14 s and d bosons between the U(5), O(6) and SU(3) limits: the lowest L = 2 level

In the interacting boson model of a nucleus, 14 bosons occupy one s and five d states. With n_d the number of d bosons, d̃_m = (−1)^m d_(−m) and T_k = [d† × d̃] coupled to rank k,
H = 50 n_d − Q·Q − T₄·T₄, Q = d†s + s†d̃ − 0.4 (√7/2) T₂,
in units of the quadrupole strength. Bound E, the lowest energy with angular momentum L = 2.

After allowing for any numerical error, bounds are rounded outwards (lower ones down, upper ones up), and gaps come from the printed numbers. In the pair matrices, diagonal elements are rounded down, and the others away from zero.

Q = 0.6 Q′ + 0.4 Q″ mixes generators of O(6) and SU(3), so Q·Q = 0.6 Q′·Q′ + 0.4 Q″·Q″ − 0.42 T₂·T₂. In the labels σ of O(6) and τ of O(5), Q′·Q′ = σ(σ + 4) − τ(τ + 3), while Q″·Q″ = C/2 − 3L(L + 1)/8 with the SU(3) Casimir C = λ² + μ² + λμ + 3λ + 3μ, and T₂·T₂ = [4n_d(n_d + 5) − 4τ(τ + 3) + L(L + 1)]/14. Also T₄·T₄ = 18n_d(n_d + 5)/35 − [3τ(τ + 3) + L(L + 1)]/14. So at L = 2, H = f − 0.6 σ(σ + 4) − 0.2 C, with f = (1681/35) n_d − (69/175) n_d² + (243/350) τ(τ + 3) + 264/175, and E is at least the sum of the parts' minima. This L allows τ = 1, 2, 4, 5, 7, … with n_d = τ, τ + 2, …, and f is least at n_d = 1, τ = 1. With σ ≤ 14 and C ≤ 28·31 (at λ = 28, μ = 0), E ≥ 51.92 − 151.2 − 173.6 ≥ −272.88. The first two parts both conserve τ, and together are tridiagonal in n_d, since σ(σ + 4) = 14·18 − P†P with P = d̃·d̃ − s². At τ = 1 the diagonal is (−5.68, 11904/175, 5186/35, 41084/175, 57366/175, 74776/175, 93314/175) and the off-diagonal −0.6·(√2184, √3960, √4752, √4368, √3000, √1224), with no eigenvalue below −16.15. Next, τ = 2 has none below 20.11, τ = 4 none below 99.80 and τ = 5 none below 142.89, nor do the remaining τ. So E ≥ −16.15 − 173.6 ≥ −189.75.

H is also a sum over 91 pairs, once one-body terms are shared among 13 partners. On the pair states (s², d²) of spin 0, (sd, d²) of spin 2 and d² of spin 4, the pair Hamiltonian, rounded so that its lowest eigenvalues can only fall, is [−0.7693, −4.4722; −4.4722, 3.0584], [1.2246, 1.4967; 1.4967, 6.3098] and 7.0298, with lowest eigenvalues ≥ −3.72, 0.8167 and 7.0298. So E ≥ 91·(−3.72) ≥ −338.52. Fixing ⟨L·L⟩ = 6 gives −175.83. That optimum is no state, since its unrounded moments give ⟨|d†s − s†d̃|²⟩ ≈ −128 and ⟨T₃·T₃⟩ ≈ −12.

Squares of one-body operators can't be negative, so they can be subtracted from H first, as can any multiple of L·L − 6, which vanishes in this sector. The best choice, rounded, is O₁†·O₁ + 0.888 (L·L − 6), with O₁ = −0.55 d†s + 1.16 s†d̃ + 0.26 (√7/2) T₂. The pair matrices become [−0.9434, −1.619; −1.619, 12.4915], [−1.0038, 1.2; 1.2, 10.7022] and −1.1281, with lowest eigenvalues ≥ −1.1358, −1.1256 and −1.1281. So E ≥ 91·(−1.1358) ≥ −103.36. Unrounded, the bound is −103.17. Reoptimized, it falls to −133.88 without the squares of rank 2, while any other one kind can be left out to these digits.

The lowest L = 2 states of the three symmetry limits, and diagonalization (564 states), give upper bounds. The relaxations' moments are uncertified.
source | bound on E | ⟨n_d⟩ | ⟨n_d²⟩ | ⟨Q·Q⟩ | ⟨T₄·T₄⟩
U(5) vibrator | ≤ −44.07 | 1.00 | 1.00 | 92.28 | 1.80
O(6) γ-soft rotor | ≤ 19.97 | 6.20 | 42.23 | 253.66 | 36.37
SU(3) rotor | ≤ 104.12 | 9.02 | 84.75 | 284.93 | 62.19
diagonalization | ≤ −83.91 | 2.29 | 7.44 | 190.38 | 8.23
with squares (40 ms) | ≥ −103.17 | 1.66 | 6.28 | 179.45 | 6.81
pairs and L·L (20 ms) | ≥ −175.83 | 2.12 | 29.64 | 256.61 | 25.06
So −103.17 ≤ E ≤ −83.91, with the lower bound from the unrounded squares, which aren't printed. Relative to the quadrupole energy 190.38, the gaps are 99% for the separate Casimirs, 56% for the tridiagonal bound, 48% for pairs with ⟨L·L⟩ fixed and 10% with squares. Those last two fix only the mean of L·L, and mixing 3/406 of the true L = 28 level into the L = 0 one meets that at the energy (3/406)·639.72 + (403/406)·(−105.11) ≈ −99.61, which no positivity condition could exclude.

Two lower bounds and the upper bound, for even L up to 8:
L | tridiagonal | with squares | E ≤
0 | −224.86 | −108.25 | −105.11
2 | −189.75 | −103.17 | −83.91
4 | −149.97 | −90.71 | −56.25
6 | −105.73 | −71.05 | −22.59
8 | −57.21 | −44.16 | 16.47
E(2) − E(0) lies between 1.94 and 24.34, and the ratio [E(4) − E(0)]/[E(2) − E(0)] between 0.67 and 25.19.